Raising a lower bound one Pauli string at a time: 10 electrons in 8 orbitals of the acetaldehyde enolate with its C2–O bond stretched to 2.55 Å

The acetaldehyde enolate (C₂H₃O⁻, SMILES C=C[O-], with its heavy atoms numbered from the left), with its C2–O bond stretched from 1.26 to 2.55 Å. It lies in the xy plane. Bond lengths in Å: C1–C2 1.35. We keep 10 electrons in 8 localized RHF/6-31G orbitals, and freeze the other 14. Filled in the mean field: 1 = σ(C1–C2), 2 = p(O), 3 = pz(O), 4 = σ(C2–O), 5 = πz(C1–C2). Empty: 6 = σ*(C2–O), 7 = πz*(C1–C2), 8 = σ*(C1–C2).

We keep only the states in which each of the orbital pairs (1, 8), (4, 6) and (5, 7) holds one up and one down electron. Orbitals 2 and 3 stay full. Each electron is then a qubit, which is 0 in the first orbital of its pair and 1 in the second. Qubits 1, 2 and 3 are the pairs' up electrons, and 4, 5 and 6 their down electrons. Leaving out states can only raise the energy, so a lower bound for these qubits is not one for the whole active space. In Pauli strings, with rounded coefficients in millihartree and without its constant or any very small terms, H is defined as the average of this sum and its image under the exchange of qubits 1 ↔ 4, 2 ↔ 5 and 3 ↔ 6:
−7 X1 − 1207 Z1 − 153 X2 − 395 Z2 + 20 X3 − 297 Z3 − 53 X1X2 − 37 X1Z2 + 3 Y1Y2 − 3 Z1X2 + 140 X1X3 + 34 X1Z3 − 20 Y1Y3 + 7 Z1X3 − 13 Z1Z3 + 144 X1X4 + 6 X1Z4 + 15 Z1Z4 − 64 X1X5 − 45 X1Z5 − 7 Z1X5 − 6 Z1Z5 + 207 X1X6 + 49 X1Z6 + 3 Z1X6 + 12 Z1Z6 − 49 X2X3 − 20 X2Z3 − 35 Z2X3 − 14 Z2Z3 + 119 X2X5 + 212 X2Z5 + 103 Z2Z5 − 71 X2X6 − 30 X2Z6 − 56 Z2X6 − 22 Z2Z6 + 130 X3X6 + 61 X3Z6 + 14 Z3Z6

E₀ is the lowest eigenvalue of this H. Its energy is linear in the moments, the expectation values of Pauli strings. As H is real, we can take the state to be real, so that strings with an odd number of Y's have moment zero. We also average the state over the exchange, so that a string and its image have the same moment. Minimizing ⟨H⟩ over all values of the moments that meet a chosen set of necessary conditions is a semidefinite program, and gives a lower bound (the moment or sum-of-squares hierarchy, or bootstrap).

The conditions that we impose are:
- Box bounds: every moment is within ±1.
- The square O†O has ⟨O†O⟩ ≥ 0 for every real combination O of the operators in a chosen basis, so that their moment matrix ⟨A†B⟩ is positive semidefinite. The basis can hold 1 and any string on one or two qubits, times i if it has an odd number of Y's. Products follow from X² = Y² = Z² = 1, XY = iZ, YZ = iX and ZX = iY. A moment enters the program when it first appears in H or in a condition, so a larger basis can bring new unknowns. So we test a candidate on the known part of its matrix, leaving out the operators whose products with it are new moments.

This H is small enough to diagonalize, so we do that first. To make a trial state, we take the main kets of the exact lowest state, and optimize and round their amplitudes. This trial state, which we don't normalize, gives an upper bound. Its kets give the qubits in order, with Z = 1 on 0 and Z = −1 on 1.
ψ = 200|000000⟩ − 38|010010⟩ − 35|001001⟩ − 24|010000⟩ − 24|000010⟩ + 14|010001⟩ + 13|001010⟩ − 11|100100⟩ − 11|001100⟩ − 11|100001⟩ − 9|001000⟩ − 9|000001⟩ + 8|011011⟩ + 6|011001⟩ + 6|001011⟩ − 5|101000⟩ − 5|000101⟩ + 4|011010⟩ + 4|010011⟩ + 3|010100⟩ + 3|100010⟩ + 3|101101⟩ + 2|110110⟩ + 2|001110⟩ + 2|011110⟩ + 2|110001⟩ + 2|110011⟩ + |110000⟩ + |110100⟩ + |000110⟩ + |100110⟩ − |011101⟩
Its energy is U ≈ −1884.439, and its correlation energy, counted from its first ket, is 74. By the gap we mean U minus the lower bound, and by a gain or loss a rise or fall of the lower bound. We also use E₀ to judge our progress and decide when to stop.

We start with these operators in the basis:
Basis: 1, X1, iY1, Z1, X2, iY2, Z2, X3, iY3, Z3, X4, iY4, Z4, X5, iY5, Z5, X6, iY6, Z6
The bound is then −1930.2.

At each step we look for single operators or small groups that would rule out the current minimizer, and shortlist them, mainly by cheap estimates that use ψ. We try each candidate by solving again, and keep the one that raises the bound most per operator. Those that we show or work through are picked afterwards: the winner, and a sample that favours large gains and violations. Choices are made before rounding, and ties or very near ties are broken arbitrarily. Gains, losses and computed bounds follow from the rounded gaps, so a very small gain or loss shows as zero. Moments, matrix entries, weights and other diagnostics are each rounded from unrounded values, so they can disagree in the last digits, or show as zero when small. Numbers are computed in floating point unless they are called proved. Proved bounds are rounded outwards, and the windows between them come from the printed numbers, as do percentages. By the minimizer we mean the optimal moments, taken near their analytic centre if they aren't unique.

The dual solution is a certificate: it writes ⟨H⟩ as the bound plus nonnegative terms, such as weighted squares. A term's slack is its value in ψ, so the slacks add up to the gap and show where the bound, or ψ, falls short. In a tight certificate, an operator's square can therefore have a large weight only if the operator nearly annihilates ψ. A certificate's split into squares isn't unique, so squares that we quote in different places can come from different splits. If a square averages to −v at the minimizer, forcing it up to zero should raise the bound by about kv²/2, where k is its stiffness. A new operator often gains more than that, since it allows other squares too. One extra solve gives the stiffness of every square: 1/k = gᵀ(∇²Φ)⁻¹g, where g is the gradient of that average with respect to the independent moments, and Φ = −μ Σ log det is the interior-point solver's barrier, summed over the blocks and scalar inequalities, at the central path's point with μ = gap/200.

Step 1. The gap is 45.8. We try 29 candidates, and show 9.
The off-diagonal moments that lower the minimizer's energy most, relative to ψ, are ⟨X2X5⟩ = −0.67 (−0.33 in ψ; coefficient 119 in ⟨H⟩, counting every term with this moment), ⟨X2⟩ = −0.03 (−0.18 in ψ; coefficient −153 in ⟨H⟩) and ⟨X3X6⟩ = −0.41 (−0.33 in ψ; coefficient 130 in ⟨H⟩).
add | lowest eigenvector of the enlarged matrix | eigenvalue −v | eigenvector's square in ψ | k | kv²/2 | gain
iY2Z3, iY2Z5, iZ2Y5 | 0.6 iY2Z5 − 0.5 X2 + 0.4 iZ2Y5 − 0.4 X5 + … | −0.70 | 0.32 | 57 | 14 | 12.0
X2X5 | 0.4 Z2 + 0.4 Z5 − 0.4 X2X5 − 0.7 + … | −0.21 | 0.067 | 620 | 14 | 27.0
iX2Y5 | 0.6 Z5 + 0.6 Z2 + 0.5 iX2Y5 − 0.2 + … | −0.49 | 0.12 | 180 | 22 | 14.8
X2Z5 | 0.5 X2 + 0.5 iY2 − 0.5 X2Z5 − 0.5 iY5 + … | −0.37 | 0.17 | 230 | 16 | 36.8
iY2X5 | 0.6 Z2 + 0.6 Z5 + 0.5 iY2X5 − 0.2 + … | −0.49 | 0.12 | 180 | 22 | 14.8
Y2Y5 | 0.4 Z2 + 0.4 Z5 + 0.4 Y2Y5 − 0.7 + … | −0.21 | 0.047 | 1300 | 29 | 17.8
Z2X5 | 0.5 X5 + 0.5 iY5 − 0.5 Z2X5 − 0.5 iY2 + … | −0.37 | 0.17 | 230 | 16 | 36.8
iZ2Y5 | 0.5 iY5 + 0.5 X5 − 0.5 iZ2Y5 + 0.5 X2 + … | −0.37 | 0.17 | 230 | 16 | 11.2
iY3X6 | 0.6 Z3 + 0.6 Z6 + 0.4 iY3X6 − 0.2 + … | −0.20 | 0.029 | 290 | 5.8 | 4.9
We keep X2Z5. To see why X2Z5 and X2 go together, note that X2Z5|000000⟩ = X2|000000⟩. So this ket of ψ is annihilated by X2Z5 − X2. Its square averages to 0.21 in ψ, against 1.0 for X2Z5 alone. The new certificate has X2Z5 in the square of X2 + 0.49 iY2 − 0.48 X2Z5 − 0.39 + …, with weight 165, and its cross terms with X2Z5 supply 62 of the coefficient 212 of ⟨X2Z5⟩ in ⟨H⟩.

Step 2. The gap is 8.95. We try 30 candidates, and show 10.
(a) The minimizer has ⟨Z1Z3⟩ = 0.959 (0.91 in ψ) and ⟨Y3Y6⟩ = 0.40 (0.35 in ψ; coefficient 0 in ⟨H⟩). For O = iY6 + 0.9 Z4X6 − 0.4 iY3,
⟨O†O⟩ = 1.97 − 1.8⟨Z1Z3⟩ − 0.8⟨Y3Y6⟩ = 1.970 − 1.726 − 0.320 = −0.076, against 0.054 in ψ.
Adding Z4X6 would bring in 9 new moments, and give the enlarged matrix the lowest eigenvalue −0.058, whose eigenvector's square has stiffness 4300, which suggests a gain of 7.2. It gains 1.83.
(b) The minimizer has ⟨Z3Z6⟩ = 0.62 (0.96 in ψ), ⟨Z3⟩ = 0.89 and ⟨X3X6⟩ = −0.39. For O = Z3 + Z6 + 0.7 iX3Y6 − 1.6,
⟨O†O⟩ = 5.05 + 2⟨Z3Z6⟩ − 1.4⟨Y3Y6⟩ − 6.4⟨Z3⟩ + 1.4⟨X3X6⟩ = 5.05 + 1.24 − 0.56 − 5.70 − 0.55 = −0.52, against 0.14 in ψ.
Adding iX3Y6 would bring in 4 new moments, and give eigenvalue −0.20 and stiffness 350, so we expect 7.0. It gains 4.38.
Gains from other candidates: Z1X3 → 1.83; Z1X6 → 1.90; Z1X6 and iZ1Y6 → 2.22; X3Z4 → 1.90; X3Z4 and iY3Z4 → 2.22; X3Z6 and iY3Z6 → 3.16; iY3X6 → 4.37; iZ3Y6 → 3.03.
We keep iX3Y6. The new certificate has iX3Y6 in the square of X6 + 0.84 iY6 + 0.63 X3 + 0.2 iX3Y6 + …, with weight 95.

Step 3. The gap is 4.57. We try 30 candidates, and show 11.
The minimizer has ⟨Z1Z4⟩ = 0.935 (0.99 in ψ), ⟨Z1⟩ = 0.983 and ⟨Y1Y4⟩ = 0.13. For O = iY4 + 0.5 X4 − 0.5 iZ1Y4 − 0.1 iY1,
⟨O†O⟩ = 1.51 − 2⟨Z1⟩ − 0.2⟨Y1Y4⟩ + 0.5⟨Z1Z4⟩ = 1.5100 − 1.9660 − 0.0260 + 0.4675 = −0.0145, against 0.0068 in ψ.
Adding iZ1Y4 would bring in 5 new moments, and give eigenvalue −0.014 and stiffness 31000, so we expect 3.0. It gains 1.05.
Gains from other candidates: Z1Z2 → 0.13; iY1Z3 and iY1Z6 → 1.00; X1Z4 → 0.89; Z1X4 → 0.88; Z1Z4 → 0.61; Z1X6 → 0.48; X3Z4 → 0.54; Z3Z4 → 0.35; iY3X6 → 0.07; Z4X6 → 0.35.
We keep iZ1Y4.

Step 4. The gap is 3.52. We try 29 candidates, and show 9.
(a) The minimizer has ⟨Z1Z5⟩ = 0.938 (0.88 in ψ) and ⟨Y2Y5⟩ = 0.384. For O = iY2 + 0.9 X2Z4 − 0.4 iY5,
⟨O†O⟩ = 1.97 − 1.8⟨Z1Z5⟩ − 0.8⟨Y2Y5⟩ = 1.970 − 1.688 − 0.307 = −0.025, against 0.073 in ψ.
Adding X2Z4 would bring in 8 new moments, and give eigenvalue −0.046 and stiffness 96, so we expect 0.10. It gains 0.09.
(b) The minimizer has ⟨Z1X5⟩ = −0.19, ⟨X2X5⟩ = −0.33 and ⟨X2Z5⟩ = −0.28. For O = Z2 − Z4 + 0.4 iY2X5 − 0.3 X2,
⟨O†O⟩ = 2.25 − 2⟨Z1Z5⟩ + 0.8⟨X2X5⟩ + 0.6⟨Z1X5⟩ + 0.24⟨X2Z5⟩ = 2.250 − 1.876 − 0.264 − 0.114 − 0.067 = −0.071, against 0.044 in ψ.
Adding iY2X5 would bring in 6 new moments, and give eigenvalue −0.066 and stiffness 38, so we expect 0.08. It gains 0.38.
Gains from other candidates: X1Z3 and X1Z6 → 0.44; iZ1Y5 → 0.10; X2X5 → 0.68; iX2Y5 → 0.75; iY2X6 → 0.23; iX3Y4 → 0.38; Z4X6 → 0.15.
We keep iX2Y5.

Step 5. The gap is 2.765. We try 29 candidates, and show 7.
add | eigenvector | −v | in ψ | k | kv²/2 | gain
iX1Y3, iY1X3 | 0.6 Z1 − 0.4 Z4 − 0.4 Z3 + 0.3 iX1Y3 + … | −0.021 | 0.0059 | 5200 | 1.1 | 0.502
Y1Y6 | 0.6 Z4 − 0.5 Z6 − 0.5 Z1 − 0.1 Y1Y6 + … | −0.012 | 0.010 | 12000 | 0.86 | 0.316
iY1Z6 | 0.5 iY1 + 0.5 X6 + 0.4 X1 − 0.1 iY1Z6 + … | −0.0028 | 0.0062 | 50000 | 0.20 | 0.402
Z2Z3 | 0.5 Z2 − 0.5 Z2Z3 + 0.4 Z3 − 0.5 + … | −0.021 | 0.0078 | 170 | 0.037 | 0.083
iX3Y4 | 0.6 Z4 − 0.5 Z1 + 0.5 Z3 + 0.1 iX3Y4 + … | −0.012 | 0.014 | 7800 | 0.56 | 0.311
iZ3Y4 | 0.5 X3 + 0.5 X4 + 0.3 iY4 − 0.2 iZ3Y4 + … | −0.0036 | 0.0086 | 21000 | 0.14 | 0.421
Z5Z6 | 0.5 Z5 − 0.5 Z5Z6 + 0.4 Z6 − 0.5 + … | −0.020 | 0.0085 | 220 | 0.044 | 0.089
We keep iZ3Y4.

Step 6. The gap is 2.344. We try 29 candidates, and show 8.
add | eigenvector | −v | in ψ | k | kv²/2 | gain
X1Z3 | 0.8 iY1 + 0.6 X1 + 0.1 X1Z3 − 0.09 iY6 + … | −0.0028 | 0.0032 | 74000 | 0.29 | 0.289
X1Z3, iY1Z3, Z1X3 | 0.5 iY1 + 0.5 X1Z3 + 0.4 iY1Z3 + 0.4 X1 + … | −0.026 | 0.0009 | 3300 | 1.1 | 0.415
iY1Z3 | 0.7 X1 + 0.6 iY1 − 0.2 iY3 + 0.1 iY1Z3 + … | −0.0025 | 0.0031 | 81000 | 0.25 | 0.324
X2X5 | 0.5 iX2Y5 + 0.5 X2X5 + 0.4 iY4 − 0.3 X5 + … | −0.020 | 0.013 | 26 | 0.005 | 0.131
iY3X5 | 0.6 Z1 − 0.6 Z3 + 0.1 iY3X5 + 0.3 + … | −0.015 | 0.012 | 2900 | 0.33 | 0.306
iY3Z6 | 0.4 iY1 − 0.4 iY6 + 0.4 X1 + 0.4 iY3Z6 + … | −0.0053 | 0.0042 | 1800 | 0.025 | 0.194
X4Z6 | 0.8 iY4 + 0.6 X4 + 0.1 X4Z6 − 0.08 iY3 + … | −0.0028 | 0.0032 | 76000 | 0.30 | 0.277
iZ4Y6 | 0.7 X6 + 0.6 iZ4Y6 + 0.2 X3 + 0.1 Z6 + … | −0.017 | 0.0076 | 5100 | 0.74 | 0.296
We keep iY1Z3.

Step 7. The gap is 2.020. We try 29 candidates, and show 9.
add | eigenvector | −v | in ψ | k | kv²/2 | gain
Z1X3 | 0.7 iY3 + 0.4 Z1X3 + 0.3 X3 − 0.3 iY6 + … | −0.0010 | 0.0039 | 5500 | 0.003 | 0.008
iX2Y6 | 0.4 Z2 + 0.3 Z6 − 0.1 iX2Y6 − 0.6 + … | −0.0055 | 0.0086 | 1600 | 0.024 | 0.084
iX3Y5 | 0.4 Z3 − 0.4 Z1 − 0.1 iX3Y5 − 0.4 + … | −0.0085 | 0.0083 | 1300 | 0.047 | 0.054
iY3X5 | 0.4 Z3 − 0.4 Z1 − 0.1 iY3X5 − 0.5 + … | −0.011 | 0.0083 | 980 | 0.059 | 0.143
X3Z6 | 0.6 X3 − 0.5 iY6 − 0.4 X3Z6 + 0.3 iY3 + … | −0.011 | 0.0054 | 1500 | 0.091 | 0.114
iY3Z6 | 0.5 iY3 + 0.4 X6 − 0.4 iY4 − 0.4 iY3Z6 + … | −0.011 | 0.0028 | 1300 | 0.079 | 0.205
iZ3Y6 | 0.6 iY6 − 0.4 iZ3Y6 − 0.4 iY1 + 0.3 X3 + … | −0.013 | 0.0050 | 650 | 0.055 | 0.284
Z3Z6 | 0.5 Z3 + 0.5 Z6 − 0.5 Z3Z6 − 0.5 + … | −0.018 | 0.0023 | 930 | 0.15 | 0.095
iY4Z6 | 0.5 iY3 + 0.4 X3 − 0.4 iY6 + 0.2 iY4Z6 + … | −0.0025 | 0.0054 | 2000 | 0.006 | 0.032
We keep iZ3Y6.

Step 8. The gap is 1.736. We try 29 candidates, and show 8.
Terms with most slack, taking at most one from each block: the square of X1 + 0.93 iY1 − 0.43 X2 + 0.3 X4 + … with weight 299 has 0.83.
add | eigenvector | −v | in ψ | k | kv²/2 | gain
Z1X3, X3Z4 | 0.7 Z1X3 + 0.5 iY3 − 0.4 X3Z4 + 0.2 iY1Z3 + … | −0.0046 | 0.0026 | 2500 | 0.026 | 0.061
iZ1Y3 | 0.6 X3 + 0.5 iZ1Y3 − 0.3 X4 − 0.3 iY4 + … | −0.0037 | 0.0022 | 8000 | 0.055 | 0.085
X2X5 | 0.5 iX2Y5 + 0.5 X2X5 − 0.3 iY1 − 0.3 iY2 + … | −0.017 | 0.018 | 18 | 0.003 | 0.098
Y2Y5 | 0.6 iX2Y5 − 0.5 Y2Y5 − 0.3 iY1 + 0.3 iY1Z3 + … | −0.013 | 0.020 | 17 | 0.001 | 0.060
iY2Z5 | 0.5 X2Z5 + 0.5 iY2Z5 − 0.3 Z6 + 0.4 + … | −0.0071 | 0.0029 | 2200 | 0.055 | 0.170
Y2Y6 | 0.4 iY2 − 0.4 Z6 + 0.09 Y2Y6 + 0.6 + … | −0.0056 | 0.0064 | 2100 | 0.033 | 0.039
iY3X5 | 0.4 Z5 − 0.3 X3 − 0.1 iY3X5 − 0.6 + … | −0.0053 | 0.0054 | 1000 | 0.014 | 0.098
Z3X6 | 0.5 Z3X6 + 0.5 iZ3Y6 + 0.4 X6 + 0.4 iY6 + … | −0.0042 | 0.0017 | 7300 | 0.064 | 0.056
We keep iY2Z5. Note that iY2Z5|000000⟩ = −X2Z5|000000⟩. So this ket of ψ is annihilated by iY2Z5 + X2Z5. Its square averages to 0.21 in ψ, against 1.0 for iY2Z5 alone. The new certificate has iY2Z5 in the square of X2Z5 + 0.92 iY2Z5 − 0.43 Z5 + 0.51 + …, with weight 49.

Step 9. The gap is 1.566. We try 30 candidates, and show 9.
add | eigenvector | −v | in ψ | k | kv²/2 | gain
Z1Z2 | 0.5 Z1Z2 − 0.5 Z1 − 0.4 Z2 + 0.5 + … | −0.017 | 0.0015 | 130 | 0.019 | 0.010
X1Z3 | 0.5 X1 + 0.5 iY1 + 0.5 iY1Z3 + 0.5 X1Z3 + … | −0.0048 | 0.00042 | 6900 | 0.079 | 0.095
Z1X4 | 0.6 Z1X4 + 0.5 iZ1Y4 + 0.4 iY4 + 0.4 X4 + … | −0.0024 | 0.00083 | 12000 | 0.035 | 0.028
iZ1Y6, iZ4Y6 | 0.5 iZ4Y6 − 0.5 iZ1Y6 + 0.5 X6 + 0.3 iY4 + … | −0.0052 | 0.0031 | 3000 | 0.041 | 0.050
X2X5 | 0.6 iX2Y5 + 0.6 X2X5 − 0.4 X5 − 0.3 iY5 + … | −0.0072 | 0.011 | 79 | 0.002 | 0.160
iY2X5 | 0.5 X2Z5 + 0.4 iY2Z5 + 0.4 iY5 + 0.2 iY2X5 + … | −0.0016 | 0.0013 | 21000 | 0.027 | 0.129
iY2X6 | 0.4 Z2 − 0.3 X2 − 0.1 iY2X6 − 0.6 + … | −0.0057 | 0.0060 | 550 | 0.009 | 0.012
Y3Y5 | 0.4 Z5 + 0.3 Z3 − 0.09 Y3Y5 − 0.7 + … | −0.0056 | 0.0048 | 990 | 0.016 | 0.065
Z4Z5 | 0.5 Z4Z5 − 0.5 Z4 − 0.4 Z5 + 0.4 + … | −0.019 | 0.0016 | 100 | 0.018 | 0.009
We keep X2X5. The new certificate has X2X5 in the square of X5 + 0.7 iY5 + 0.69 X2 + 0.59 iY2 − 0.42 X2X5 + …, with weight 54, and its cross terms with X2X5 supply 59 of the coefficient 212 of ⟨X2Z5⟩ in ⟨H⟩.

Step 10. The gap is 1.406. We try 30 candidates, and show 10.
add | eigenvector | −v | in ψ | k | kv²/2 | gain
Z1Z2 | 0.5 Z2 + 0.5 Z1 − 0.5 Z1Z2 − 0.5 + … | −0.013 | 0.0015 | 280 | 0.024 | 0.014
X1Z3 | 0.5 iY1Z3 + 0.5 X1Z3 + 0.5 X1 + 0.5 iY1 + … | −0.0049 | 0.00052 | 5500 | 0.066 | 0.094
Z1X3, X3Z4 | 0.7 Z1X3 − 0.5 X3Z4 + 0.4 iY3 + 0.2 iY1Z3 + … | −0.0041 | 0.0019 | 5400 | 0.045 | 0.070
X2Z6 | 0.5 iY5 + 0.5 X5 + 0.4 iY6 − 0.2 X2Z6 + … | −0.0052 | 0.0073 | 2000 | 0.027 | 0.060
Y3Y5 | 0.3 Z3 + 0.3 iZ1Y4 − 0.09 Y3Y5 − 0.6 + … | −0.0038 | 0.0042 | 2100 | 0.015 | 0.021
iZ3Y5 | 0.5 X2Z5 − 0.3 iZ3Y6 + 0.3 iY5 − 0.3 iZ3Y5 + … | −0.010 | 0.0068 | 1400 | 0.070 | 0.120
X3Z6 | 0.6 X6 + 0.5 iY6 + 0.5 iY3 + 0.3 X3Z6 + … | −0.0016 | 0.0021 | 38000 | 0.049 | 0.059
Z3X6 | 0.5 Z3X6 + 0.5 iZ3Y6 + 0.4 X6 + 0.4 iY6 + … | −0.0045 | 0.0014 | 14000 | 0.14 | 0.083
Z4Z5 | 0.5 Z5 − 0.5 Z4Z5 + 0.5 Z4 − 0.5 + … | −0.014 | 0.0016 | 240 | 0.024 | 0.014
X4Z6, iY4Z6 | 0.5 iY4 + 0.5 X4 + 0.5 iY4Z6 + 0.5 X4Z6 + … | −0.0044 | 0.00079 | 8900 | 0.086 | 0.099
We keep iZ3Y5.

Step 11. The gap is 1.286. We try 29 candidates, and show 8.
add | eigenvector | −v | in ψ | k | kv²/2 | gain
X1Z3 | 0.5 iY1Z3 + 0.5 X1 + 0.5 iY1 + 0.5 X1Z3 + … | −0.0048 | 0.00046 | 7200 | 0.083 | 0.085
iZ1Y3 | 0.6 X3 + 0.5 iZ1Y3 − 0.4 X4 − 0.3 iY4 + … | −0.0036 | 0.0019 | 8900 | 0.058 | 0.076
iZ1Y3, iY3Z4, iY3Z6 | 0.6 iZ1Y3 + 0.5 X3 − 0.4 iY3Z4 − 0.2 iY4 + … | −0.0059 | 0.0017 | 3600 | 0.063 | 0.119
iZ1Y5 | 0.6 X2Z5 + 0.5 iY2Z5 − 0.3 X5 − 0.3 iZ1Y5 + … | −0.0034 | 0.0035 | 2100 | 0.012 | 0.022
iY2X3 | 0.6 iX2Y5 + 0.5 X2X5 + 0.4 iY6 + 0.09 iY2X3 + … | −0.0061 | 0.0038 | 1500 | 0.028 | 0.058
Y2Y3 | 0.5 iY6 + 0.5 iX2Y5 + 0.4 X2X5 + 0.09 Y2Y3 + … | −0.0050 | 0.0028 | 2100 | 0.026 | 0.049
iY2Z3 | 0.6 iY6 + 0.4 iX2Y5 − 0.3 iZ3Y6 + 0.2 iY2Z3 + … | −0.0040 | 0.0042 | 1300 | 0.010 | 0.023
Y5Y6 | 0.5 X2 + 0.4 X3 + 0.4 iY3 + 0.05 Y5Y6 + … | −0.0017 | 0.0017 | 16000 | 0.023 | 0.086
We keep Y5Y6.

With 11 operators added, the bound is −1885.639 and the gap is 1.200. We stop here, because little is left to gain in this way.

Putting every allowed operator into the basis would leave a gap of 0.889.

The sum-of-squares certificate for the conditions that we chose, rounded to rational numbers and verified in exact arithmetic, proves E₀ ≥ −1885.639. These are some of its main squares:
weight | operator | slack
497 | X1 + 0.96 iY1 + 0.15 iY4 + 0.14 X4 + … | 0.58
162 | X3 + 0.85 iY3 + 0.37 X6 + 0.25 X4 + … | 0.22
106 | iY4 + 0.96 X4 − 0.12 iY3 + 0.12 X6 + … | 0.14
71 | X5 + 0.73 X2 + 0.71 iY5 + 0.63 iY2 + … | 0.10
18 | X2Z5 + 0.91 iY2Z5 + 0.52 iY5 + 0.23 Z2 + … | 0.05
10 | X2 + 0.83 iY2 + 0.41 Z2 + 0.33 Z5 + … | 0.05
Note that X1|000000⟩ = −iY1|000000⟩. So this ket of ψ is annihilated by X1 + iY1. Its square averages to 0.027 in ψ, against 1.0 for X1 alone.
Note that X3|000000⟩ = −iY3|000000⟩. So this ket of ψ is annihilated by X3 + iY3. Its square averages to 0.16 in ψ, against 1.0 for X3 alone.
Note that iY4|000000⟩ = −X4|000000⟩. So this ket of ψ is annihilated by iY4 + X4. Its square averages to 0.027 in ψ, against 1.0 for iY4 alone.

With the trial state, we have proved −1885.639 ≤ E₀ ≤ −1884.438, a window of 1.201, or 1.6% of ψ's correlation energy. Our earlier diagonalization gave E₀ ≈ −1885.328, so the lower bound is off by 0.311 and the upper by 0.890.